The Lipkin–Meshkov–Glick model with 50 fermions: bounds from sums of squares

50 fermions occupy two 50-fold levels a distance 80 apart, in the multiplet of largest quasi-spin. They have the pair-scattering term −(S₊² + S₋²)/2, an exchange term −(S_x² + S_y²) and a one-body mixing −12 S_x. On the 51 states of S = 25, with [S_x, S_y] = iS_z,
H = −2 S_x² − 12 S_x + 80 S_z.
Bound the lowest eigenvalue E.

Bounds are rounded outwards (lower ones down, upper ones up). Gaps and percentages come from the printed numbers, unless stated otherwise.

A coherent state along the unit vector n has ⟨S_x²⟩ = 612.5 n_x² + 12.5, so ⟨H⟩ = −1225 n_x² − 300 n_x + 2000 n_z − 25. At n = (√0.514191, 0, −0.697), E ≤ −2264.00. At the unrounded minimum the curvatures of ⟨H⟩/S are 67.099 and 114.74, so harmonic fluctuations would lower its −2264.005 by (√114.74 − √67.099)²/4, to −2265.593 (uncertified). With m the projection on the unrounded best n, the states m = 24 and 23 lie 90.9 and 181 above m = 25, and |⟨25|H|23⟩| ≈ 17.0. Mixing m ≥ 23 gives E ≤ −2265.602, m ≥ 21 gives E ≤ −2265.678 and m ≥ 17 gives E ≤ −2265.685.

Berezin–Lieb. H is an integral over coherent-state projectors, which resolve the identity, of a function found by S_x → 26 n_x and S_x² → 26·26.5 n_x² − 13. So E is at least that function's minimum on the sphere. The function is −1378 n_x² − 312 n_x + 2080 n_z + 26. Adding 1584.7 (n² − 1) and completing squares, E ≥ 26 − 1584.7 − 156²/206.7 − 1040²/1584.7 ≥ −2358.97.

Real squares. Adding 2.32 times the Casimir S_x² + S_y² + S_z² = 650 gives H + 1508 = 0.32 S_x² + 2.32 S_y² + 2.32 S_z² − 12 S_x + 80 S_z. Completing each square, E ≥ −1508 − 6²/0.32 − 40²/2.32 ≥ −2310.16. Equality would need the sharp values S_x = 18.75, S_y = 0 and S_z ≈ −17.2, against ΔS_y ΔS_z ≥ |⟨S_x⟩|/2 = 9.375.

Complex squares are positive too, and bring in the commutators:
A = 0.276 S_x − 0.256 iS_y − 4.923, A†A = 0.076176 S_x² + 0.065536 S_y² − 2.717496 S_x + 0.070656 S_z + 24.235929,
B = 2.276 S_z − 2.154 iS_y + 39.872, B†B = 4.639716 S_y² + 5.180176 S_z² − 4.902504 S_x + 181.497344 S_z + 1589.776384.
With 2.276 times the Casimir,
H + 1479.4 = 0.276 S_x² + 2.276 S_y² + 2.276 S_z² − 12 S_x + 80 S_z = A†A/0.276 + B†B/2.276 + r S_y² − 4.923²/0.276 − 39.872²/2.276,
where r = 2.276 − 0.256²/0.276 − 2.154²/2.276 ≈ 1.1×10⁻⁵ > 0. So E ≥ −1479.4 − 4.923²/0.276 − 39.872²/2.276 ≥ −2265.708.

Diagonalization gives E ≤ −2265.68567, which is about 1.68 below the best coherent state's −2264.005. Gaps are shares of that 1.68. The ground state's unrounded moments give ⟨A†A/0.276⟩ ≈ 0.018, ⟨B†B/2.276⟩ ≈ 0.0031 and ⟨r S_y²⟩ ≈ 0.00011. The harmonic estimate is too high by 5.5%. The best sums of squares of polynomials of degree d in the spin give these bounds, beside the (uncertified) moments of their dual solutions. Each row has its own certificate, which isn't printed, so d = 1 can beat the rounded squares above.
d | operators | E ≥ | gap | ⟨S_x²⟩ | ⟨S_y²⟩ | ⟨S_z²⟩ | ⟨S_x⟩ | ⟨S_z⟩ | time
1 | 4 | −2265.70678 | 1.3% | 325.39 | 9.41 | 315.20 | 17.81 | −17.52 | 20 ms
2 | 9 | −2265.68568 | 0.00060% | 325.44 | 9.45 | 315.11 | 17.81 | −17.51 | 60 ms
exact | – | −2265.68568 | – | 325.44 | 9.45 | 315.11 | 17.81 | −17.51 | –

For other spins, with the linear terms multiplied by S/25, the energy, that scale and each method's gap are below. The row S = 25 uses the figures above, and the others unrounded ones.
S | E ≤ | scale | Berezin–Lieb | real squares | d = 1 | d = 2
6 | −133.30 | 0.570 | 4170% | 1803% | 6.7% | 0.065%
25/2 | −570.01 | 0.933 | 5096% | 2356% | 2.6% | ≤0.01%
25 | −2265.68 | 1.68 | 5553% | 2647% | 1.3% | 0.00060%
50 | −9035.09 | 3.19 | 5782% | 2799% | 0.63% | ≤0.01%
100 | −36086.14 | 6.23 | 5898% | 2878% | 0.31% | ≤0.01%